A three-state model of the dipole moment μ_z of maleimide, bounded by hand

Maleimide, C₄H₃NO₂, is the planar ring NH–C(O)–CH–CH–C(O), numbered 1 to 5 in that order, with O6 on C2 and O7 on C5. The ring atoms lie on a circle in the yz plane, with z pointing from its centre to N1 and numbers increasing from +z towards +y, and outside bonds are radial. Its bonds, and their symmetric copies, are N1–C2 = 1.40, C2–C3 = 1.50, C3–C4 = 1.35, C2–O6 = 1.21, N–H = 1.01 and C–H = 1.09 Å. Take the Coulomb Hamiltonian Ĥ of 8 π electrons (42 more are frozen) in 7 orbitals: π₁² π₂² π₃² π₄² of Hartree–Fock (RHF) in cc-pVDZ, and the 3 virtual π combinations closest to the STO-3G space. A is the dipole moment μ_z, Σqz over all charges q, about the centre of nuclear charge (in D).

Keep only the RHF determinant Φ and the normalized parts π₄² → π₅² of ĤΦ and π₄ → π₆ of AΦ. In that order, rounding defines a finite model. With rows separated by semicolons, the energy above Φ's, in 0.01 Eh, is
H = [0, 7, 0; 7, 62, −3; 0, −3, 52],
and A = −2.098 + 0.1B, with
B = [0, 0, 27; 0, −58, 0; 27, 0, −59].
Enclose ⟨B⟩ in the lowest eigenvector ψ of H, whose eigenvalue is E₀. Bounds are rounded outwards.

The bounds on s² and 2sΔ, and the second proof's energy U, are rounded up before they are used. Widths and the percentage come from the printed numbers.

Without its first row and column, H has Gershgorin discs that start at 62 − 3 = 59 and 52 − 3 = 49. By interlacing, its second eigenvalue is at least β = 49. The discs of B give −86 ≤ B ≤ 27. A trial vector with mean energy U and variance σ² is within an angle of ψ whose sine s obeys s² ≤ σ²/(σ² + (β − U)²). If B has mean b and variance Δ² in it, splitting ψ along and across it gives b − 2sΔ − s²(b + 86) ≤ ⟨B⟩ ≤ b + 2sΔ + s²(27 − b).

Φ itself has U = b = 0, σ² = 7² = 49 and Δ² = 27² = 729. So s² ≤ 49/(49 + 49²) ≈ 0.0200, 2sΔ ≤ 7.64, and ⟨B⟩ lies in [−10, 9].

First-order perturbation theory gives (1, −7/62, 0/52), and 20 times that rounds to v = (20, −2, 0). Then v·v = 404, Hv = (−14, 16, 6) and Bv = (0, 116, 540), so U = −312/404 ≈ −0.772277, σ² = 488/404 − U² ≈ 0.61151, b = −232/404 ≈ −0.574 and Δ² = 305056/404 − b² ≈ 754.8. So s² ≤ 0.61151/(0.61151 + 49.772²) ≈ 0.000247, 2sΔ ≤ 0.864, and ⟨B⟩ lies in [−1.5, 0.3].

Correcting each entry but the first by its residual over H_ii − U gives (20, −2 − 14.5/62.8, −6/52.8), and 5 times that rounds to v = (100, −11, −1). Then v·v = 10122, Hv = (−77, 21, −19) and Bv = (−27, 638, 2759), so U = −7912/10122 ≈ −0.7816637, σ² = 6731/10122 − U² ≈ 0.053989, b = −12477/10122 ≈ −1.233 and Δ² = 8019854/10122 − b² ≈ 790.8. So s² ≤ 0.053989/(0.053989 + 49.782²) ≈ 2.18×10⁻⁵, 2sΔ ≤ 0.263, and ⟨B⟩ lies in [−1.50, −0.96].

Correcting each entry but the first by its residual over H_ii − U gives (100, −11 − 12.4/62.8, −1 + 19.8/52.8), and 5 times that rounds to v = (500, −56, −3). Then v·v = 253145, Hv = (−392, 37, 12) and Bv = (−81, 3248, 13677), so U = −198108/253145 ≈ −0.782587055, σ² = 155177/253145 − U² ≈ 0.00055401, b = −263419/253145 ≈ −1.041 and Δ² = 197616394/253145 − b² ≈ 779.6. So s² ≤ 0.00055401/(0.00055401 + 49.783²) ≈ 2.24×10⁻⁷, 2sΔ ≤ 0.0265, and ⟨B⟩ lies in [−1.068, −1.014].

A second proof needs no gap. If H + λB − L is positive, its mean in ψ gives λ⟨B⟩ ≥ L − E₀ ≥ L − U, with U = −0.78258 from the last v. Each L is just under the lowest eigenvalue of H + λB, found numerically, at the best of 12 round λ of each sign. For λ = 0.001 and L = −0.78368 that matrix is [0.78368, 7, 0.027; 7, 62.72568, −3; 0.027, −3, 52.72468]. Eliminating from the last row up, exactly but shown rounded, leaves [0.783666, 7.001536; 7.001536, 62.554982], and finally 0.783666 − 7.001536²/62.554982 ≈ 1×10⁻⁵. All pivots are positive, so ⟨B⟩ ≥ (−0.78368 + 0.78258)/0.001 = −1.1.

For λ = −0.001 and L = −0.78156 that matrix is [0.78156, 7, −0.027; 7, 62.83956, −3; −0.027, −3, 52.84056]. Eliminating from the last row up, exactly but shown rounded, leaves [0.781546, 6.998467; 6.998467, 62.669236], and finally 0.781546 − 6.998467²/62.669236 ≈ 6×10⁻⁶. All pivots are positive, so ⟨B⟩ ≤ (−0.78156 + 0.78258)/(−0.001) = −1.02.

The first proof's best interval is 1.5 times narrower than the second's. Together they put ⟨B⟩ in [−1.068, −1.02], and this model's ⟨A⟩ in [−2.2048, −2.2] D. Diagonalization (uncertified) gives E₀ = −0.78260, a second eigenvalue of 51.2 against β = 49, and ⟨B⟩ = −1.057, of whose size the width is 4.5%. With all ¹A₁ states of these orbitals, ⟨A⟩ would be −1.72; the bounds cover neither the truncation nor the rounding.